Bounds on the spin states of a dimer of σ-bonded four-orbital ions with 14 electrons

The cluster has eight orbitals and 14 electrons, with model parameters in eV:
- ion A: orbitals σ, a, b and c at ε = 0; U = 1.5, J = 0.3
- ion B: orbitals σ, a, b and c at ε = −2; U = 1.5, J = 0.3
Each atom has Σ εᵢnᵢ + U Σ nᵢ↑nᵢ↓, plus Kanamori's (U − 5J/2)nᵢnⱼ − 2J Sᵢ·Sⱼ + J(c†ᵢ↑c†ᵢ↓cⱼ↓cⱼ↑ + h.c.) for each pair of its orbitals. The hopping −t Σσ (c†ᵢσ cⱼσ + h.c.) has t = 1.4 for A(σ)–B(σ).

E(S) is this finite model's lowest energy with total spin S, measured from 20.6 eV, the rounded minimum without hopping. Which spin is lowest, and how much of the Hilbert space does a proof need?

Bounds are rounded outwards (lower ones down, upper ones up, after a tiny safety margin that can shift even round values). Unless stated otherwise, differences and percentages come from the printed numbers, and those marked ≤ are rounded up.

Write n(s) for an atom with n electrons and spin s. The atomic multiplets used below are
- A: 6(1) at 12.6; 6(0) at 13.2 and 14.4; 7(1/2) at 18; 8(0) at 24
- B: 6(0) at 1.2 and 2.4; 7(1/2) at 4; 8(0) at 8

Sort the states of spin S into classes by the multiplet on each atom. If a state's parts have lengths xₖ, then ⟨H⟩ ≥ Σ fₖxₖ² − 2Σ τₖₗxₖxₗ, where fₖ is class k's atomic energy and τₖₗ, for l < k, is the norm of the hopping between two classes. So this comparison matrix's lowest eigenvalue bounds E(S) from below. H also conserves the parity of the electron count in each of {A(σ), B(σ)}, A(a), A(b), A(c), B(a), B(b) and B(c), so each parity sector can have its own matrix, and E(S) is at least the least of their bounds. Numerically a lowest state lies in (even, even, even, even, even, even, even) for S = 0 and (odd, even, even, odd, even, even, even) for S = 1. There the matrix has five classes for S = 0 and two classes for S = 1.

class | A B | f | τ to earlier rows, S = 0 | τ to earlier rows, S = 1 | x² at the bound, S = 0 | true weight
1 | 6(1) 8(0) | 0 | no such state | – | – | –
2 | 6(0) 8(0) | 0.6 | – | no such state | 0.427 | 0.427
3 | 7(1/2) 7(1/2) | 1.4 | 1.71 to 2 | 1.40 to 1 | 0.472 | 0.472
4 | 6(0) 8(0) | 1.8 | 0.990 to 3 | no such state | 0.051 | 0.051
5 | 8(0) 6(0) | 4.6 | 1.71 to 3 | no such state | 0.041 | 0.041
6 | 8(0) 6(0) | 5.8 | 0.990 to 3 | no such state | 0.009 | 0.009

With their entries unrounded, the matrices' lowest eigenvalues are at least −1.2033 and −0.8653. Next, keep all states below a cut in f. Alone they give an upper bound. Keeping their coupling to the rest, whose own block is replaced by floors from its comparison matrix, gives a lower bound. For S = 0 the cuts keep 9 and 26 of 36 states. The last row is a verified diagonalization, and the others took 0.1 s in all.

method | E(0) | E(1)
classes by charge alone | ≥ −1.313 | ≥ −0.985
classes by multiplet | ≥ −1.204 | ≥ −0.985
classes by multiplet and parity | ≥ −1.204 | ≥ −0.866
cut at 1 eV | [−1.204, 0.601] | [−0.866, 0.001]
cut at 3 eV | [−1.204, −0.909] | [−0.866, −0.865]
all states | [−1.2033, −1.2032] | [−0.8653, −0.8652]

For S = 0 the multiplet bound in the sector shown is tight to 10⁻⁶ eV before rounding. The ground state is a singlet, and the triplet is 337.9 to 338.1 meV higher. Given its upper bound, the rows down to classes by charge alone already exclude the other spin shown.

With every hopping scaled, the bound by multiplet and parity and a numerical eigenvector give these brackets.

factor | E(0) | E(1) | width/|E(0)|
0.25 | [0.39683, 0.39684] | [−0.08263, −0.08262] | –
0.5 | [−0.05463, −0.05462] | [−0.28995, −0.28994] | ≤0.02%
1.5 | [−2.47171, −2.47170] | [−1.51360, −1.51359] | ≤0.01%
2 | [−3.79026, −3.79025] | [−2.18618, −2.18617] | ≤0.01%